Density-matrix bounds for SBr₂ as Br1–S–Br2 bends, (4e, 4o)

The model geometry is C2v, with these bond lengths in Å: each S–Br 2.20. Angle: Br1–S–Br2 105°. From there the angle Br1–S–Br2 is set to θ = 90°, 105°, 120°, 135°, 150°, 165° and 180°. At each point H is the Coulomb Hamiltonian of 4 electrons in the 4 natural orbitals of a ¹A₁ CASSCF/cc-pVDZ solution, with 41 inner orbitals (16 a₁, 5 a₂, 7 b₁, 13 b₂) kept full. This finite model is defined by its integrals in double precision, and its lower bounds say nothing about the continuum.

Orbitals at 105° (C2v labels; main atomic weights):
1 (b₂): σ(S–Br); Br 4p 59%, S 3p 38%
2 (a₁): σ(S–Br); Br 4p 50%, S 3p 48%
3 (a₁): σ*(S–Br); Br 4p 47%, S 3p 40%
4 (b₂): σ*(S–Br); S 3p 50%, Br 4p 41%

E(θ) is H's lowest singlet eigenvalue, in millihartree (mEh) from −5542.284 hartree. The correlation energy will mean its depth below the restricted Hartree–Fock solution of H that is reached from Φ, the closed-shell determinant of these orbitals with most weight in that state. How do the lower bounds hold up along this path, and do MP2 or coupled cluster fall below them?

Energy bounds are rounded outwards (lower ones down, upper ones up), and MP2, CCSD and CCSD(T) energies towards E. The bounds' gaps, and the percentages that follow, come from the printed numbers, and are rounded up where marked ≤.

⟨H⟩ is linear in the one- and two-electron density matrices (the moments), so its minimum under conditions that every state obeys is a lower bound, here certified in interval arithmetic. The minimizing moments are called the optimum. With annihilators a, occupations n = a†a and their total N, ⟨B†B⟩ ≥ 0 for any linear combination B of monomials aa (D), a†a† (Q) or a†a (G). For aaa (T1) or a†aa (T2), the three-electron terms cancel in ⟨B†B + BB†⟩ ≥ 0. The moments are spin-invariant, and obey the sum rules ⟨X(N − 4)⟩ = ⟨XS_z⟩ = 0 for X = 1 or a†a.

Full CI gives the trial state Ψ (¹A₁), which is numerically exact, so the gaps below are the lower bounds' own slack.
θ | natural occupations | weight of Φ | correlation energy | E ≤
90° | 1.96 1.95 0.05 0.04 | 0.96 | 38.7 | −30.377
105° | 1.96 1.95 0.05 0.04 | 0.96 | 38.0 | −38.310
120° | 1.96 1.95 0.06 0.04 | 0.95 | 38.7 | −29.643
135° | 1.96 1.94 0.07 0.04 | 0.95 | 40.8 | −10.726
150° | 1.95 1.92 0.09 0.04 | 0.93 | 44.4 | 15.906
165° | 1.94 1.86 0.15 0.05 | 0.90 | 50.0 | 48.073
180° | 1.94 1.68 0.32 0.06 | 0.81 | 60.1 | 80.517

Lower bounds, with each gap as a share of the correlation energy:
θ | DQ | DQG | DQG+T1 | DQG+T1+T2
90° | −84.9 (141%) | −31.439 (2.7%) | −30.539 (0.42%) | −30.424 (0.12%)
105° | −87.8 (130%) | −39.276 (2.5%) | −38.422 (0.29%) | −38.332 (0.058%)
120° | −75.9 (120%) | −30.546 (2.3%) | −29.714 (0.18%) | −29.646 (0.0078%)
135° | −54.0 (106%) | −11.615 (2.2%) | −10.774 (0.12%) | −10.727 (≤ 0.0025%)
150° | −22.8 (87%) | 14.994 (2.1%) | 15.863 (0.097%) | 15.905 (≤ 0.0023%)
165° | 19.0 (58%) | 47.053 (2.0%) | 48.026 (0.094%) | 48.072 (≤ 0.0020%)
180° | 69.55 (18%) | 79.201 (2.2%) | 80.464 (0.088%) | 80.516 (≤ 0.0017%)
mean seconds | 0.03 | 0.06 | 0.07 | 0.1

Next is the DQG optimum, uncertified. An eigenvalue is the least value of a condition's mean square over B with coefficients of norm 1 (– if above −10⁻⁵).
θ | DQG gap | largest difference from Ψ's occupations | T1 eigenvalue | T2 eigenvalue | gap closed by T1
90° | 1.062 | 0.0032 | −0.0026 | −0.0046 | 85%
105° | 0.966 | 0.0039 | −0.0026 | −0.0046 | 88%
120° | 0.903 | 0.0042 | −0.0023 | −0.0041 | 92%
135° | 0.889 | 0.0044 | −0.0021 | −0.0036 | 95%
150° | 0.912 | 0.0048 | −0.0026 | −0.0043 | 95%
165° | 1.020 | 0.0059 | −0.0043 | −0.0071 | 95%
180° | 1.316 | 0.0028 | −0.0052 | −0.0082 | 96%

At 105°, Ψ has the leading weights |2200⟩ 0.956, |1111⟩ 0.019, |2020⟩ 0.011 (digits are occupations of that point's natural orbitals, in order). The DQG optimum violates T1, for example on orbitals 1 [σ(S–Br)] and 3, 4 [σ*(S–Br)]. Take B₁ = a₃↓a₃↑a₁↑ and B₂ = a₄↓a₄↑a₁↑ (braces are anticommutators).
rounded mean of | Ψ | DQG
{B₁†, B₁} = n₁↑n₃↑n₃↓ + (1−n₁↑)(1−n₃↑)(1−n₃↓) = 1 − n₁↑ − n₃↑ − n₃↓ + n₁↑n₃↑ + n₁↑n₃↓ + n₃↑n₃↓ | 0.0185 | 0.0224
{B₂†, B₂} = n₁↑n₄↑n₄↓ + (1−n₁↑)(1−n₄↑)(1−n₄↓) | 0.0052 | 0.0023
{B₁†, B₂} = [n₁↑ + (1−n₁↑)]a†₃↑a†₃↓a₄↓a₄↑ = a†₃↑a†₃↓a₄↓a₄↑ | 0.0094 | 0.0103
In the last column the cross term's size exceeds the Cauchy–Schwarz limit √(0.0224×0.0023) = 0.0072. For B = B₁ − 2B₂, ⟨B†B + BB†⟩ = 0.0224 + 4×0.0023 − 4×0.0103 = −0.0096, against 0.0017 in Ψ. Alone, this 2×2 block gives E ≥ −39.186, closing 9.3% of the gap.

At 180°, where the DQG gap is largest in mEh, Ψ has the leading weights |2200⟩ 0.812, |2020⟩ 0.136, |1111⟩ 0.038. The DQG optimum violates T1, for example on orbitals 1 [σ(S–Br)], 2 [σ*(S–Br)], 3 [π*(S–Br)] and 4 [σ*(S–Br)]. Take B₁ = a₄↑a₃↓a₁↑ and B₂ = a₃↓a₃↑a₂↑.
rounded mean of | Ψ | DQG
{B₁†, B₁} = n₁↑n₃↓n₄↑ + (1−n₁↑)(1−n₃↓)(1−n₄↑) = 1 − n₁↑ − n₃↓ − n₄↑ + n₁↑n₃↓ + n₁↑n₄↑ + n₃↓n₄↑ | 0.0232 | 0.0220
{B₂†, B₂} = n₂↑n₃↑n₃↓ + (1−n₂↑)(1−n₃↑)(1−n₃↓) | 0.0065 | 0.0033
{B₁†, B₂} = −[n₃↓ + (1−n₃↓)]a†₁↑a†₄↑a₃↑a₂↑ = −a†₁↑a†₄↑a₃↑a₂↑ | 0.0122 | 0.0127
In the last column the cross term's size exceeds the Cauchy–Schwarz limit √(0.0220×0.0033) = 0.0085. For B = B₁ − 2B₂, ⟨B†B + BB†⟩ = 0.0220 + 4×0.0033 − 4×0.0127 = −0.0156, against 0.0004 in Ψ. Alone, this 2×2 block gives E ≥ 79.634, closing 33% of the gap.

That optimum also violates T2, for example on orbitals 1 [σ(S–Br)], 2 [σ*(S–Br)], 3 [π*(S–Br)] and 4 [σ*(S–Br)]. Take B₁ = a†₄↓a₄↑a₂↓ and B₂ = a†₃↓a₄↑a₁↓.
rounded mean of | Ψ | DQG
{B₁†, B₁} = n₂↓n₄↑(1−n₄↓) + (1−n₂↓)(1−n₄↑)n₄↓ = n₄↓ + n₂↓n₄↑ − n₂↓n₄↓ − n₄↑n₄↓ | 0.0244 | 0.0217
{B₂†, B₂} = n₁↓(1−n₃↓)n₄↑ + (1−n₁↓)n₃↓(1−n₄↑) | 0.0077 | 0.0032
{B₁†, B₂} = −[n₄↑ + (1−n₄↑)]a†₂↓a†₃↓a₄↓a₁↓ = −a†₂↓a†₃↓a₄↓a₁↓ | 0.0122 | 0.0127
In the last column the cross term's size exceeds the Cauchy–Schwarz limit √(0.0217×0.0032) = 0.0083. For B = B₁ − 2B₂, ⟨B†B + BB†⟩ = 0.0217 + 4×0.0032 − 4×0.0127 = −0.0163, against 0.0064 in Ψ. Alone, this 2×2 block gives E ≥ 79.453, closing 19% of the gap.

MP2, CCSD (iterated from the CISD amplitudes) and CCSD(T) are floating-point values for the same H, on the restricted Hartree–Fock solution that Φ relaxes to. A value below a lower bound is marked with the first rung that shows it. Unmarked values lie above E.
θ | HOMO–LUMO gap (hartree) | MP2 | CCSD | CCSD(T)
90° | 0.65 | −17.2 | −30.275 | −30.314
105° | 0.64 | −25.1 | −38.225 | −38.258
120° | 0.59 | −15.7 | −29.565 | −29.595
135° | 0.54 | 4.7 | −10.650 | −10.680
150° | 0.46 | 34.0 | 15.978 | 15.947
165° | 0.38 | 71.0 | 48.103 | 48.076
180° | 0.29 | 113.7 | 80.25 < DQG+T1 | 80.26 < DQG+T1
CCSD is below this H's exact energy at 180°, by at least 80.516 − 80.25 = 0.266 mEh (0.44% of the correlation energy). CCSD(T) is below this H's exact energy at 180°, by at least 80.516 − 80.26 = 0.256 mEh (0.43% of the correlation energy).

One point's lower bound and another's upper bound enclose E(180°) − E(105°), which the trial energies put at 118.827.
conditions | at least | at most | width over that
DQG | 79.201 − (−38.310) = 117.511 | 80.517 − (−39.276) = 119.793 | 1.9%
DQG+T1 | 80.464 − (−38.310) = 118.774 | 80.517 − (−38.422) = 118.939 | 0.14%
DQG+T1+T2 | 80.516 − (−38.310) = 118.826 | 80.517 − (−38.332) = 118.849 | 0.019%
DQG proves that 105° is the lowest of these points in this orbital space, whereas DQ cannot rule out 90°, 120° or 135°.